Ground state of 6 particles with the Coulomb repulsion 1/r in a 2D harmonic trap

6 identical classical particles move in 2 dimensions, each with the energy U = ρ²/2 at distance ρ from the centre. Each of the 15 pairs adds v = 1/r, with r the straight-line distance. Enclose the lowest energy E₀ over all configurations.

Bounds, including the cost of any other n, are rounded outwards (lower ones down, upper ones up). Gaps come from the printed bounds.

The tangent in r² at r = 1.82 gives v ≥ 0.82417 − 0.082939r² (rounded outwards). As Σ_pairs r² ≤ 6 Σρ², each particle is left with U − 0.497634ρ² ≥ 0, and E₀ ≥ 12.362. A regular 6-gon at ρ = 1.22 has the distances 1.22, 2.113, 2.44. Unrounded, they give v = 0.81967, 0.47324, 0.40984, with U = 0.7442, so E₀ ≤ 13.4522.

The best of 600 numerical descents (5 mirror lines), with its particles grouped by ρ, and with distances and energies from the unrounded positions:
particles | ρ | azimuths φ (°) | nearest r | ΣU | Σv within
1 | 0 | – | 1.334 | 0 | 0
5 | 1.334 | 0 72 144 216 288 | 1.334 | 4.451956 | 5.157076
Pairs between rows add 3.746835. The total, verified and rounded up, gives E₀ ≤ 13.35587.

Let K(x, x′) = Σ_m K_m(ρ, ρ′) cos m(φ − φ′). If each K_m is a positive semidefinite form in a few functions of ρ, then Σ_ij K, with i = j included, is a sum of squares. Subtracting it and sharing the one-body terms among the pairs gives E₀ ≥ 15 min [v − 2K(x, x′) + W(x) + W(x′)] with W = [U − K(x, x)]/5. With functions adapted to the trial configuration above, a semidefinite program picks K at sampled positions, and the minimum is then bounded rigorously on small cells, and far out by the growth of U. Its dual, the relaxed optimum, is a pair distribution that no configuration need have. The table gives its (uncertified) particle count and mean ρ in zones cut midway between the rows above. Gaps are relative to 6a|v′(a)| = 4.51, with a = 1.33 the median nearest distance.
functions for m = 0, 1, … | relaxed optimum | lower bound | gap | seconds
2 1 1 | 0.41 at 0.12, 5.59 at 1.18 | 12.888 | 10% | 6.4
3 1 1 1 | 0.4 at 0.53, 5.6 at 1.16 | 12.981 | 8.3% | 6.7
4 2 2 2 1 1 | 0.89 at 0.13, 5.11 at 1.32 | 13.35419 | 0.037% | 8.3
5 4 3 3 2 2 1 1 | 1 at ≈0, 5 at 1.33 | 13.35559 | 0.0062% | 8.5

A harmonic costs nothing on a thin ring where its own sum vanishes. On the trial's largest row, the unrounded angles give Σ_ij cos m(φ − φ′) = 0, 0, 0, 0, 25, 0, 0 for m = 1 to 7. Most of the best kernel's gap of 0.00028 is lost in passing from sampled positions to whole cells.

The number n of particles with ρ < 0.6875 is 1 in the trial and 1 in the best kernel's relaxed optimum. Once n is fixed, pairs with two, one or no particles there can have separate minima. For n = 1 a new kernel gives 5 × 0.90538398 + 10 × 0.88278038 ≥ 13.35472. One more kernel is made for n = 0 and one for n = 2 to 6 together (26 s in all), and each n takes the best bound from any kernel, the earlier ones included:
n | E, at least
0 | 13.44841
1 | 13.35559
2 | 13.51372
3 | 13.66322
4 to 6 | 13.78910
Every ground state thus has n = 1, and any other n costs at least 0.092 more. In all, 13.35559 ≤ E₀ ≤ 13.35587, a gap of 0.0062% against the tangent's 22%.